Landau levels with both Rashba and Dresselhaus coupling

An electron in the continuum plane has H = ½π² + (σ_xπ_y − σ_yπ_x) + 0.8(σ_xπ_x − σ_yπ_y) − ½σ_z, with π = p + (−y, x) for a field B = 2, Pauli matrices σ and ħ = m = e = 1. With n the Landau index, the parity (−1)ⁿσ_z is conserved. Enclose E, the second Landau level of parity −1.

Bounds, including intermediate ones, are rounded outwards (lower ones down, upper ones up). Relative gaps and percentages come from the printed numbers.

The state (n, σ_z) has energy 2(n + ½) − ½σ_z. The Rashba term joins (n, ↑) to (n + 1, ↓), with the squared element 2·2·1²(n + 1) = 4(n + 1). The Dresselhaus term joins (n, ↓) to (n + 1, ↑), with 2.56(n + 1). The sector is a chain with energies aᵢ and bonds bᵢ from i to i + 1:
i | n, spin | aᵢ | bᵢ²
0 | 0, ↓ | 1.5 | 2.56
1 | 1, ↑ | 2.5 | 8
2 | 2, ↓ | 5.5 | 7.68
3 | 3, ↑ | 6.5 | 16
4 | 4, ↓ | 9.5 | 12.8
5 | 5, ↑ | 10.5 | 24
6 | 6, ↓ | 13.5 | 17.92
7 | 7, ↑ | 14.5 | 32
8 | 8, ↓ | 17.5 | 23.04
9 | 9, ↑ | 18.5 | 40
10 | 10, ↓ | 21.5 | 28.16
11 | 11, ↑ | 22.5 | 48

Cutting the chain gives upper bounds. For lower bounds, Cauchy–Schwarz trades each bond b of the tail for shifts −w and −b²/w of its two sites. If the tail then stays above ε, there are at most as many levels below ε as negative pivots dᵢ = aᵢ − ε − bᵢ²/dᵢ₊₁.

Keep 5 sites, with w alternating between 2.1 and 2.5 from b₄ on. Site 5 becomes 10.5 − 2.5 − 12.8/2.1 ≥ 1.90, and site 6 becomes 13.5 − 2.1 − 24/2.5 ≥ 1.80. Every two sites these rise by 1.6 and 0.80. At ε = 1.60:
  d₄ = 7.9 − 2.1 ≈ 5.80
  d₃ = 4.9 − 16/5.80 ≈ 2.14138
  d₂ = 3.9 − 7.68/2.14138 ≈ 0.3135
  d₁ = 0.9 − 8/0.3135 ≈ −24.62
  d₀ = −0.1 + 2.56/24.62 ≈ 0.0040
With one negative pivot, E ≥ 1.60. The plain cut at ε = 1.79 has
  d₄ = 7.71
  d₃ = 4.71 − 16/7.71 ≈ 2.635
  d₂ = 3.71 − 7.68/2.635 ≈ 0.795
  d₁ = 0.71 − 8/0.795 ≈ −9.35
  d₀ = −0.29 + 2.56/9.35 ≈ −0.016
With two negative pivots, E ≤ 1.79.

Keep 10 sites, with w alternating between 2.2 and 1.6 from b₉ on. Site 10 becomes 21.5 − 1.6 − 40/2.2 ≥ 1.718181, and site 11 becomes 22.5 − 2.2 − 28.16/1.6 ≥ 2.700000. Every two sites these rise by 0.36 and 0.80. At ε = 1.618711:
  d₉ = 16.881289 − 2.2 ≈ 14.681289
  d₈ = 15.881289 − 23.04/14.681289 ≈ 14.3119445
  d₇ = 12.881289 − 32/14.3119445 ≈ 10.64539436
  d₆ = 11.881289 − 17.92/10.64539436 ≈ 10.19793192
  d₅ = 8.881289 − 24/10.19793192 ≈ 6.52787066
  d₄ = 7.881289 − 12.8/6.52787066 ≈ 5.92046584
  d₃ = 4.881289 − 16/5.92046584 ≈ 2.17879895
  d₂ = 3.881289 − 7.68/2.17879895 ≈ 0.3564112
  d₁ = 0.881289 − 8/0.3564112 ≈ −21.56469
  d₀ = −0.118711 + 2.56/21.56469 ≈ 0.0000016
With one negative pivot, E ≥ 1.618711. The plain cut at ε = 1.618751 has
  d₉ = 16.881249
  d₈ = 15.881249 − 23.04/16.881 ≈ 14.5164
  d₇ = 12.881249 − 32/14.5164 ≈ 10.67685
  d₆ = 11.881249 − 17.92/10.67685 ≈ 10.20285
  d₅ = 8.881249 − 24/10.20285 ≈ 6.528965
  d₄ = 7.881249 − 12.8/6.528965 ≈ 5.92075
  d₃ = 4.881249 − 16/5.92075 ≈ 2.17889
  d₂ = 3.881249 − 7.68/2.17889 ≈ 0.35652
  d₁ = 0.881249 − 8/0.35652 ≈ −21.5579
  d₀ = −0.118751 + 2.56/21.5579 ≈ −0.0000010
With two negative pivots, E ≤ 1.618751.

In exact arithmetic, with gaps relative to the cyclotron energy 2:
sites | first w | lower | upper | relative gap | seconds
2 | 3 | 0.3 | 3.7 | 1.7 | 0.03
3 | 3.4 | 1.0 | 2.5 | 0.75 | 0.03
4 | 2.8 | 1.58 | 2.09 | 0.26 | 0.04
5 | 2.1 | 1.60 | 1.79 | 0.095 | 0.03
6 | 2.4 | 1.617 | 1.674 | 0.029 | 0.03
8 | 2.3 | 1.6186 | 1.6210 | 0.0012 | 0.04
10 | 2.2 | 1.618711 | 1.618751 | 2.0e-5 | 0.03
12 | 2.2 | 1.61871216 | 1.61871255 | 2.0e-7 | 0.03
15 | 1.5 | 1.61871217593 | 1.61871217608 | 7.5e-11 | 0.03

The eigenstate's weights on sites 0 to 9 are about 0.4411, 0.0024, 0.1530, 0.2474, 0.1129, 0.0339, 0.0078, 0.0012, 1.9e-4 and 2.1e-5 (uncertified). They give ⟨σ_z⟩ ≈ −0.430. Second-order perturbation theory from site 1 gives 2.5 + 2.56/1 − 8/3 ≈ 2.393, which is above the best upper bound by 39% of 2.

The first three levels of each parity:
parity | level | lower | upper
+1 | 1 | −0.85600 | −0.85599
+1 | 2 | 1.13901 | 1.13902
+1 | 3 | 3.54095 | 3.54096
−1 | 1 | −0.52573 | −0.52572
−1 | 2 | 1.61871 | 1.61872
−1 | 3 | 3.14063 | 3.14064
The ground level has parity +1, and the first gap lies between 0.33026 and 0.33028, against 1 without spin–orbit coupling.